A sum of squares for two coupled anharmonic coordinates

(a) A particle in two dimensions has H = −∇² + V with V = 4x⁴ + y⁴ + x²y + 4y² (ħ²/2m = 1). E₀ is its lowest energy. Enclose E₀ between a sum of squares and a Gaussian.
(b) As in (a), with V = 4x⁴ + 2y⁴ + x²y + 4y².

Bounds are rounded outwards (lower ones down, upper ones up). Gaps and percentages come from the rounded numbers as printed.

(a) For any real vector field W, H = ΣAᵢ†Aᵢ + U with Aᵢ = ∂ᵢ + Wᵢ and U = V + div W − |W|². So E₀ ≥ min U.

W = (5x/3, 5y/3) has div W = 10/3 and |W|² = 25x²/9 + 25y²/9, so
  U = 4x⁴ + y⁴ + x²y − 25x²/9 + 11y²/9 + 10/3
    = 4(x² − y²/8 + y/8 − 25/72)² + (15/16)(y² + y/15 − 1/15)² + x²y² + (14/15)(y + 4/21)² + 1595/567
and E₀ ≥ 1595/567 > 2.81.

W = (3x/2, 2y) has div W = 7/2 and |W|² = 9x²/4 + 4y², so
  U = 4x⁴ + y⁴ + x²y − 9x²/4 + 7/2
    = 4(x² + y/8 − 9/32)² + (y² − 1/4)² + (7/16)(y + 9/28)² + 689/224
and E₀ ≥ 689/224 > 3.07.

W = (3x/2, 2y + 1/16) has div W = 7/2 and |W|² = 9x²/4 + 4y² + y/4 + 1/256, so
  U = 4x⁴ + y⁴ + x²y − 9x²/4 − y/4 + 895/256
    = 4(x² + y/8 − 9/32)² + (y² − 1/4)² + (7/16)(y + 1/28)² + 5585/1792
and E₀ ≥ 5585/1792 > 3.11.

Upper bound. Let ψ² be Gaussian with variances (α, β) and mean (0, y₀), so that its kinetic energy is 1/(4α) + 1/(4β). Here ⟨V⟩ = 12α² + y₀⁴ + 6y₀²β + 3β² + y₀α + 4y₀² + 4β. With α = 1/5, β = 1/5 and y₀ = 0, E₀ ≤ (5/4 + 5/4) + (12/25 + 3/25 + 4/5) = 39/10 = 3.9.

So 3.11 ≤ E₀ ≤ 3.90, a gap of 21% of the zero-point energy. Numerically (uncertified) E₀ ≈ 3.838. On the same scale the lower bounds 2.81, 3.07 and 3.11 miss it by 27%, 20% and 19%, and the upper by 1.6%.

(b) W = (2x, 2y) has div W = 4 and |W|² = 4x² + 4y², so
  U = 4x⁴ + 2y⁴ + x²y − 4x² + 4
    = 4(x² + y/8 − 1/2)² + 2(y² − 1/4)² + (15/16)(y + 4/15)² + 337/120
and E₀ ≥ 337/120 > 2.80.

W = (3x/2, 2y) has div W = 7/2 and |W|² = 9x²/4 + 4y², so
  U = 4x⁴ + 2y⁴ + x²y − 9x²/4 + 7/2
    = 4(x² + y/8 − 9/32)² + 2(y² − 1/4)² + (15/16)(y + 3/20)² + 243/80
and E₀ ≥ 243/80 > 3.03.

W = (3x/2, 9y/4 + 3/40) has div W = 15/4 and |W|² = 9x²/4 + 81y²/16 + 27y/80 + 9/1600, so
  U = 4x⁴ + 2y⁴ + x²y − 9x²/4 − 17y²/16 − 27y/80 + 5991/1600
    = 4(x² + y/8 − 23/80)² + 2(y² − 21/64)² + x²/20 + (3/16)(y − 2/15)² + 98153/30720
and E₀ ≥ 98153/30720 > 3.19.

Upper bound. Here ⟨V⟩ = 12α² + 2y₀⁴ + 12y₀²β + 6β² + y₀α + 4y₀² + 4β. With α = 1/5, β = 1/5 and y₀ = 0, E₀ ≤ (5/4 + 5/4) + (12/25 + 6/25 + 4/5) = 201/50 = 4.02.

So 3.19 ≤ E₀ ≤ 4.02, a gap of 21% of the zero-point energy. Numerically (uncertified) E₀ ≈ 3.964. On the same scale the lower bounds 2.80, 3.03 and 3.19 miss it by 29%, 24% and 20%, and the upper by 1.4%.